A quantum Hall bilayer at total filling 2/3 of a Landau level that is 75% n = 1 and 25% n = 0, with softened Coulomb repulsion

Spin-polarized electrons, half in each of two infinite planes, are confined to a Landau level that is 75% n = 1 and 25% n = 0, at total filling ν = 2/3, with no tunnelling. Lengths are in magnetic lengths ℓ, and energies in e²/ℓ. The Coulomb law is softened over a length 0.4. The pair potential is v(r) = 1/√(r² + 0.16), with transform v̂(k) = 2π exp(−0.4k)/k. The level's form factor is F = 1 − (3/8)x, with x = k². Between the layers it is v_o = v(√(r² + d²)), for separations d = 0.5, 1.5 and 3. We bound ε, the least interaction energy per particle less the uniform mean field, in this projected model.

Bounds are rounded outwards: lower ones and their terms down, and upper ones (the trial states' energies) up. Gaps and percentages come from the printed numbers.

A particle has on average aₘ ≥ 0 partners of relative angular momentum m in its own layer, and bₘ ≥ 0 in the other. The guiding centres Rⱼ have three nonnegative structure factors s = ⟨|Σⱼσⱼ exp(ik·Rⱼ)|²⟩/N, averaged over angles. In s₊, σ = 1 and the mean density's peak is removed; in s₋, σ = ±1 by layer; and in sₓ, σ flips the layer. With [f] = ∫s f exp(−x/2) dx, x = k² and Laguerre's Lₘ(x),

aₘ = 2/3 − 2(−1)ᵐ + ([Lₘ]₊ + [Lₘ]₋)/2, bₘ = 2/3 + ([Lₘ]₊ − [Lₘ]₋)/2, [Lₘ]ₓ = (−1)ᵐ(2 − bₘ).

The last relation holds because swapping a pair's labels is, by the statistics, swapping its positions. Likewise aₘ = 0 for even m. With U_± = F²(v̂ ± v̂_o)/(8π), ε = ε₀ + ([U₊]₊ + [U₋]₋)/2, where ε₀ = −½∫(U₊ + U₋) exp(−x/2) dx = −0.32791, rounded down. Since s ≥ 0, any W ≤ U has [W] ≤ [U], and any Y ≥ 0 has [Y] ≥ 0. A certificate is a W whose moment the constraints bound from below. Interval arithmetic proves each inequality for all x > 0.

d = 0.5.
W₊ = 0.01725L₀ + 0.0062L₁ + 0.01L₂ + 0.00135L₃ = 0.0348 − 0.03025x + 0.01405x²/2 − 0.00135x³/6 ≤ U₊
W₋ = 0.01415L₀ + 0.0062L₁ + 0.0059L₂ + 0.00125L₃ = 0.0275 − 0.02175x + 0.00965x²/2 − 0.00125x³/6 ≤ U₋
Y = 0.0001L₀ ≥ 0

x | 0.5 | 1 | 2.3 | 2.8 | 4 | 7.6 | 10 | 15.3
U₊ | 0.3243 | 0.1169 | 0.0029 | 0.0003 | 0.0227 | 0.1562 | 0.2477 | 0.4173
W₊ | 0.0214 | 0.0114 | −0.0004 | 0.0002 | 0.0118 | 0.1119 | 0.2098 | 0.4106
U₋ | 0.0275 | 0.0140 | 0.0005 | 0.0001 | 0.0054 | 0.0499 | 0.0898 | 0.1828
W₋ | 0.0178 | 0.0104 | 0.0005 | −0.0001 | 0.0044 | 0.0494 | 0.0842 | 0.0780
Y | 0.0001 | 0.0001 | 0.0001 | 0.0001 | 0.0001 | 0.0001 | 0.0001 | 0.0001

So [W₊]₊ + [W₋]₋ − [Y]ₓ = 0.0644 − 0.0696ν + 0.0032b₀ + 0.0124a₁ + 0.0041b₂ + 0.0026a₃ + 0.0001b₃, and ε ≥ −0.32791 + 0.00900 = −0.31891.

d = 1.5.
W₊ = 0.02845L₀ + 0.0124L₁ + 0.0118L₂ + 0.00245L₃ = 0.0551 − 0.04335x + 0.01915x²/2 − 0.00245x³/6 ≤ U₊
W₋ = 0.02825L₀ + 0.0124L₁ + 0.0115L₂ + 0.00245L₃ = 0.0546 − 0.04275x + 0.01885x²/2 − 0.00245x³/6 ≤ U₋
Y = 0.0001L₀ ≥ 0

x | 0.5 | 1 | 2.5 | 2.6 | 4 | 9.3 | 10 | 15
U₊ | 0.2538 | 0.0861 | 0.0004 | 0.0001 | 0.0154 | 0.1542 | 0.1732 | 0.2967
W₊ | 0.0358 | 0.0209 | 0.0002 | −0.0001 | 0.0088 | 0.1516 | 0.1708 | 0.1811
U₋ | 0.0980 | 0.0448 | 0.0003 | 0.00004 | 0.0126 | 0.1453 | 0.1643 | 0.2899
W₋ | 0.0355 | 0.0209 | 0.0003 | −0.00001 | 0.0083 | 0.1437 | 0.1613 | 0.1559
Y | 0.0001 | 0.0001 | 0.0001 | 0.0001 | 0.0001 | 0.0001 | 0.0001 | 0.0001

So [W₊]₊ + [W₋]₋ − [Y]ₓ = 0.1004 − 0.1102ν + 0.0003b₀ + 0.0248a₁ + 0.0003b₂ + 0.0049a₃, and ε ≥ −0.32791 + 0.01346 = −0.31445.

d = 3.
W₊ = 0.02975L₀ + 0.0131L₁ + 0.012L₂ + 0.00255L₃ = 0.0574 − 0.04475x + 0.01965x²/2 − 0.00255x³/6 ≤ U₊
W₋ = W₊ ≤ U₋

x | 0.5 | 1 | 2.5 | 4 | 7 | 9.5 | 15
U₊ | 0.2034 | 0.0702 | 0.0003 | 0.0141 | 0.0867 | 0.1553 | 0.2933
W₊ | 0.0374 | 0.0221 | 0.0003 | 0.0084 | 0.0798 | 0.1546 | 0.1624
U₋ | 0.1484 | 0.0607 | 0.0003 | 0.0140 | 0.0865 | 0.1552 | 0.2933

So [W₊]₊ + [W₋]₋ = 0.1044 − 0.1148ν + 0.0262a₁ + 0.0051a₃, and ε ≥ −0.32791 + 0.01393 = −0.31398.

Upper bounds come from Hartree–Fock states. In a coherent one every electron is in the layers' even superposition, and in a staggered one each layer has its own shifted copy of the pattern.

State | d = 0.5 | d = 1.5 | d = 3
coherent uniform occupation | −0.2063 | −0.1778 | −0.1548
coherent stripes | −0.2780 (period 4.8) | −0.2420 (period 4.8) | −0.2112 (period 4.8)
coherent triangular Wigner crystal | −0.2880 (of holes) | −0.2503 (of holes) | −0.2183 (of holes)
coherent triangular crystal of 2-particle bubbles | −0.2793 (of holes) | −0.2441 (of holes) | −0.2131 (of holes)
coherent triangular crystal of 3-particle bubbles | −0.2630 (of holes) | −0.2315 (of holes) | −0.2032 (of holes)
staggered stripes | −0.2705 (period 8) | −0.2585 (period 4.9) | −0.2574 (period 4.7)
staggered triangular Wigner crystal | −0.2784 | −0.2785 | −0.2784
staggered square Wigner crystal | −0.2777 | −0.2773 | −0.2771
staggered square crystal of 2-particle bubbles | −0.2773 | −0.2632 | −0.2563

Optimized lower bounds follow, first from the pair constraints up to a given m, and last with one group of them left out.

Constraints | d = 0.5 | d = 1.5 | d = 3 | Time
s ≥ 0 alone | −0.3280 | −0.3280 | −0.3280 | –
m ≤ 1 | −0.3280 | −0.3280 | −0.3280 | 0.06 s
m ≤ 3 | −0.3187 | −0.3142 | −0.3139 | 0.1 s
m ≤ 5 | −0.3180 | −0.3142 | −0.3139 | 0.2 s
m ≤ 7 | −0.3174 | −0.3141 | −0.3139 | 0.2 s
m ≤ 11 | −0.3173 | −0.3130 | −0.3126 | 0.4 s
m ≤ 15 | −0.3172 | −0.3125 | −0.3120 | 0.4 s
m ≤ 19 | −0.3172 | −0.3124 | −0.3119 | 0.6 s
m ≤ 19 without the statistics' zeros | −0.3180 | −0.3138 | −0.3135 | –
m ≤ 18 without aₘ ≥ 0 | −0.3184 | −0.3144 | −0.3140 | –
m ≤ 19 without bₘ ≥ 0 | −0.3198 | −0.3126 | −0.3119 | –
m ≤ 19 without sₓ ≥ 0 | −0.3172 | −0.3124 | −0.3119 | –

With gaps relative to the best trial energy:
At d = 0.5, −0.3172 ≤ ε ≤ −0.2880 (10%).
At d = 1.5, −0.3124 ≤ ε ≤ −0.2785 (12%).
At d = 3, −0.3119 ≤ ε ≤ −0.2784 (12%).

The first amplitudes at the relaxations' optima are uncertified, and 0 means under 0.0005.

m | 0 | 1 | 2 | 3 | 4 | 5 | 6 | 7
pseudopotential Vₘ in a layer | 0.554 | 0.429 | 0.364 | 0.296 | 0.255 | 0.227 | 0.206 | 0.191
d = 0.5, Vₘ across | 0.508 | 0.405 | 0.344 | 0.288 | 0.251 | 0.224 | 0.205 | 0.189
d = 0.5, aₘ | 0 | 0 | 0 | 0.40 | 0 | 4.96 | 0 | 0.80
d = 0.5, bₘ | 0 | 1.92 | 0 | 1.57 | 0.66 | 0 | 0 | 0
d = 1.5, Vₘ across | 0.379 | 0.325 | 0.285 | 0.254 | 0.229 | 0.209 | 0.194 | 0.181
d = 1.5, aₘ | 0 | 0 | 0 | 0.39 | 0 | 4.95 | 0 | 0.89
d = 1.5, bₘ | 0 | 2.02 | 0 | 1.30 | 0.69 | 0 | 0 | 0
d = 3, Vₘ across | 0.261 | 0.238 | 0.219 | 0.203 | 0.190 | 0.179 | 0.169 | 0.161
d = 3, aₘ | 0 | 0 | 0 | 0.38 | 0 | 4.95 | 0 | 0.90
d = 3, bₘ | 0 | 1.94 | 0.47 | 0.67 | 0.76 | 0 | 0 | 0